Moment hierarchy for the transverse-field Ising antiferromagnet on the rhombohedral lattice, J = (1, 0.4), h = 3

Spins 1/2 with Pauli matrices X, Y, Z sit on the infinite rhombohedral lattice (triangular layers in ABC stacking). Its 3D cell has one site (A), and A(1,−1,0) is A shifted by (1,−1,0) cells. Each cell's six bonds form two symmetry classes:
class 1, J₁ = 1: A–A(1,−1,0), A–A(1,0,1), A–A(0,1,1) (in a layer, making sheets)
class 2, J₂ = 0.4: A–A(1,0,0), A–A(0,1,0), A–A(0,0,1) (between layers, making a connected net)
H = Σ J ZᵢZⱼ − h Σ Xᵢ counts each bond once, with h = 3. Bound the ground-state energy per site, e.

Bounds and proved ranges are rounded outwards (lower ends down, upper ends up), and a tiny safety margin can shift even round values. Gaps and percentages come from the printed numbers.

Let z₁, z₂ be the means of ⟨ZZ⟩ over each class and x that of ⟨X⟩ over the sites. Then e = 3z₁ + 1.2 z₂ − 3x. Squares give a first bound. Products are symmetrized, so that anticommuting strings cancel, and a string outside H is bounded by ±1.
Call A site 0 and A(1,−1,0), A(−1,1,0), A(1,0,1), A(−1,0,−1), A(0,1,1), A(0,−1,−1), A(1,0,0), A(−1,0,0), A(0,1,0), A(0,−1,0), A(0,0,1), A(0,0,−1) sites 1 to 12, with T₁ = Z₀Z₁+Z₀Z₂+Z₀Z₃+Z₀Z₄+Z₀Z₅+Z₀Z₆, T₂ = Z₀Z₇+Z₀Z₈+Z₀Z₉+Z₀Z₁₀+Z₀Z₁₁+Z₀Z₁₂ and T₃ = X₀. For V = −1.32 − 0.14 T₁ − 0.06 T₂ + T₃,
  0 ≤ V² = 1.7424 + 0.3696 T₁ + 0.1584 T₂ − 2.64 T₃ + 0.0196 T₁² + 0.0168 T₁T₂ − 0.28 T₁T₃ + 0.0036 T₂² − 0.12 T₂T₃ + T₃².
On average T₁ = 6z₁, T₂ = 6z₂, T₃ = x, T₁² ≤ 24 + 12z₁, T₁T₂ ≤ 24 + 12z₂, T₁T₃ = 0, T₂² ≤ 24 + 12z₁, T₂T₃ = 0 and T₃² = 1, so 2.496 z₁ + 1.152 z₂ − 2.64 x ≥ −3.7024.
Multiplying by 25/22 gives e ≥ −4.20728 + R, with the remainder R = 0.16364 z₁ − 0.1091 z₂ (rounded away from zero). Since z₁ ≥ −1 and z₂ ≤ 1, R ≥ −0.27274. So e ≥ −4.4801.

Any state bounds e from above. These repeat a unit along the given cell vectors, perhaps with commuting or disjoint gates on top, so that interval arithmetic can evaluate them on the infinite lattice.
optimized unit | repeated by | e ≤
eleven unentangled spins | (2,1,0) (1,0,2) (1,−2,−1) | −3.0013
one spin with 6 commuting gates exp(−iθSᶻSᶻ), one a bond, in local axes | (1,0,0) (0,1,0) (0,0,1) | −3.1984
one 14-site cluster | (2,−1,−1) (1,0,2) (0,3,1) | −3.1399
one 16-site cluster joined by four 4-site gates | (3,0,2) (1,−1,−2) (0,2,0) | −3.1849

The matrix ⟨P†Q⟩ over any list of operators is positive semidefinite in every state. A ground state averaged over symmetries keeps its energy, so entries can be equated under translations and 12 point operations, and many vanish or coincide by spin symmetries and time reversal. Optimizing over the remaining entries, or moments, is a semidefinite program, whose dual certificate is verified in interval arithmetic. The list is centred on A, with 1 included, and reach is the sum of an operator's sites' distances from the centre, in bonds. For example, with A, A(1,−1,0), A(1,0,0), A(−1,1,0) as sites 0 to 3, the matrix's real part includes
P \ Q | Z₀ | Z₁ | Z₂ | Z₃ | iY₀
Z₀ | 1 | z₁ | z₂ | z₁ | x
Z₁ | z₁ | 1 | z₂ | ⟨Z₁Z₃⟩ | 0
Z₂ | z₂ | z₂ | 1 | ⟨Z₂Z₃⟩ | 0
Z₃ | z₁ | ⟨Z₁Z₃⟩ | ⟨Z₂Z₃⟩ | 1 | 0
iY₀ | x | 0 | 0 | 0 | 1

rung | operators added (how many) | moments | e ≥ | relative gap to −3.1984 | uncertified z₁, z₂, x | seconds
1 | X, Y, Z to reach 1 (39); H's own bond strings to reach 1 (12) | 36 | −3.3152 | 3.7% | −0.18, −0.07, 0.89 | <0.1
2 | X, Y, Z to reach 2 (165); H's own bond strings to reach 2 (36) | 207 | −3.2418 | 1.4% | −0.14, −0.05, 0.92 | 0.2
3 | other Pauli strings on bonds to reach 2 (288) | 1102 | −3.2318 | 1.0% | −0.13, −0.05, 0.93 | 3
4 | X, Y, Z to reach 3 (441); H's own bond strings to reach 4 (216) | 2615 | −3.2247 | 0.82% | −0.12, −0.04, 0.93 | 25

Starting from rung 3's −3.2318, each group of operators is either dropped or extended by one shell, and the extensions' gains were used to choose rung 4:
operators | e ≥ if dropped | next reach (how many) | moments | e ≥ if extended
X, Y, Z | −3.3051 | 3 (441) | 1802 | −3.2247
H's own bond strings | −3.2319 | 3 (120) | 1465 | −3.2318
other Pauli strings on bonds | −3.2418 | not run | – | –
Dropping X, Y, Z costs most, 0.0733 or 219% of that rung's gap. Of the extensions that were run, that of X, Y, Z gains most, 0.0071 or 21% of that rung's gap.

Rung 4 raises the −4.4801 worked out above to −3.2247, with a separate certificate that isn't printed. So −3.2247 ≤ e ≤ −3.1984, which is 0.1971 to 0.2234 below the unentangled state's −3.0013. Diagonalizing 15 sites with periods (2,−1,−1) (2,−2,1) (1,2,2) gives an uncertified −3.1826, which the upper bound rules out for the infinite lattice. Minimizing and maximizing a mean under rung 3 and e ≤ −3.1984 bounds it too.
symmetry-averaged mean | rung 4, uncertified | best trial state | proved range
z₁ | −0.123 | −0.099 | −0.187 to −0.076
z₂ | −0.043 | −0.029 | −0.103 to 0.004
x | 0.934 | 0.955 | 0.855 to 0.974
ZZ on A–A(1,1,1) (2 steps) | 0.041 | not run | −0.041 to 0.164
ZZ on A–A(1,1,0) (2 steps) | 0.003 | not run | −0.062 to 0.073
ZZ on A–A(2,1,1) (3 steps) | −0.007 | not run | −0.100 to 0.077
ZZ on A–A(2,−2,1) (3 steps) | −0.022 | not run | not run

At other values of h, rung 3 and a state with commuting gates, its repeating unit and angles chosen afresh for each row, give these bounds, beside the rung's uncertified means:
h | e ≥ | e ≤ | relative gap | z₁ | z₂ | x | ZZ on A–A(1,1,1)
0 | −1.4001 | −1.3999 | 0.014% | −0.33 | −0.33 | 0.00 | 0.48
1 | −1.6619 | −1.5851 | 4.8% | −0.30 | −0.18 | 0.53 | 0.26
2 | −2.3475 | −2.2572 | 4.0% | −0.21 | −0.08 | 0.82 | 0.12
4 | −4.1784 | −4.1620 | 0.39% | −0.10 | −0.04 | 0.96 | 0.03
5 | −5.1462 | −5.1368 | 0.18% | −0.08 | −0.03 | 0.97 | 0.02
7 | −7.1083 | −7.1042 | 0.058% | −0.06 | −0.02 | 0.99 | 0.01